Exactly solvable pieces for the spin-2 Heisenberg model on the triangular lattice

Spins 2 sit on the infinite triangular lattice. Its 2D cell has one site (A), and A(1,0) is A shifted by (1,0) cells. Each cell's three bonds are equivalent, with J = 1: A–A(1,0), A–A(0,1), A–A(1,−1).
H = Σ J Sᵢ·Sⱼ counts each bond once, with ħ = 1. Bound the ground-state energy per site, e.

Decimal bounds are rounded outwards (lower ones down, upper ones up). Gaps and percentages come from the printed numbers.

Let c be the mean of ⟨S·S⟩ over the bonds. There are 3 bonds per site, so e = 3c. An operator inequality on a small piece, averaged over its symmetry copies, constrains c in any state. Minimizing e under such constraints gives a lower bound. A piece's sites are numbered as listed, and a sum of spins shares its letter with its quantum number.

Single bonds allow −6 ≤ c ≤ 4, so e ≥ −18, with the optimum c = −6.

Stars.
(a) On the six-arm star {A, A(1,0), A(−1,0), A(0,1), A(0,−1), A(1,−1), A(−1,1)}, K = S₂+…+S₇ and T = S₁+K give S₁·K = (1/2)T(T+1) − (1/2)K(K+1) − 3, with minimum −26 at (K, T) = (12, 10) (next −24 at (11, 9), then −22 at (10, 8)). Its six bonds give 6c ≥ −26, which the last optimum's −36 violates.
By (a), e = (1/2)(6c) ≥ −13, now at c = −13/3.

Simplices.
(b) On the triangle {A, A(1,0), A(0,1)}, T = S₁+S₂+S₃ gives S₁·S₂ + S₁·S₃ + S₂·S₃ = (1/2)T(T+1) − 9, with minimum −9 at T = 0 (next −8 at 1, then −6 at 2). Its three bonds give 3c ≥ −9, which the last optimum's −13 violates.
By (b), e = (3c) ≥ −9, now at c = −3.

Complete multipartite pieces.
(c) On the square {A, A(1,0), A(0,1), A(1,−1)} (opposite corners first), K = S₁+S₂, L = S₃+S₄ and T = K+L give K·L = (1/2)T(T+1) − (1/2)L(L+1) − (1/2)K(K+1), with minimum −20 at (K, L, T) = (4, 4, 0) (next −19 at (4, 4, 1)). Its four bonds give 4c ≥ −20, which the last optimum's −12 satisfies.
They gain nothing, as c = −3 still satisfies the one inequality kept for these pieces.

Pieces with weighted inner bonds.
(d) On the three-triangle windmill {A, A(1,0), A(0,1), A(−1,0), A(−1,1), A(0,−1), A(1,−1)}, K = S₂+S₃, L = S₄+S₅, M = S₆+S₇, N = K+L+M and T = S₁+N give 3S₁·N + 2S₆·S₇ + 2S₄·S₅ + 2S₂·S₃ = (3/2)T(T+1) − (3/2)N(N+1) + M(M+1) + L(L+1) + K(K+1) − 45, with minimum −60 at (K, L, M, N, T) = (2, 2, 2, 6, 4), (2, 2, 3, 7, 5), (2, 3, 3, 8, 6) and (3, 3, 3, 9, 7) (next −58), up to swapping like groups of sites. Its nine bonds, counted with their weights, give 24c ≥ −60, which the last optimum's −72 violates.
By (d), e = (1/8)(24c) ≥ −15/2, now at c = −5/2.

Trial states give upper bounds.
Point the spins in a plane, and turn them by 120° and 240° per cell along the two axes. Then c = 4cos 120°, so e ≤ −6.
Put A up, reversing with each step along the second axis. Then 2 of 3 bonds are antiparallel, so c = −4/3 and e ≤ −4.
On each antiparallel bond, with i up and j down, now apply exp(−2iθ SˣᵢSʸⱼ), and write s = sin θ, u = cos θ. These gates commute, and a partner of spin S shortens a site's mean spin by u^(2S). Summing 2S over a site's partners gives m = 16. With g = uᵐ⁻¹, a gated bond's ⟨S·S⟩ is multiplied by gᵢgⱼ + s(gᵢ + gⱼ), and any other's by u^(2S) for each partner that its ends don't share:
  c = (4/3)u¹⁶ − (8/3)u³⁰ − (16/3)su¹⁵
At s = 0.09, c ≈ −1.56266 and e ≤ −4.6879.

Each row keeps the pieces above it, except in the last column. Gaps run from the exact fractions above to the −6 of the coplanar state, relative to its magnitude.
pieces added | inequalities kept for these pieces (the strongest for each left side) | e ≥ | gap | e ≥ from these and single bonds
single bonds | 2 | −18.0000 | 200% | −18.0000
stars | 1 | −13.0000 | 117% | −13.0000
simplices | 1 | −9.0000 | 50% | −9.0000
complete multipartite pieces | 1 | −9.0000 | 50% | −15.0000
pieces with weighted inner bonds | 2 | −7.5000 | 25% | −7.5000
The last column also rests on:
  for complete multipartite pieces, e = (3/4)(4c) ≥ −15
Of the inequalities kept in all rows together, one isn't printed above, as no bound in the table needs it.

So −7.5000 ≤ e ≤ −6.0000.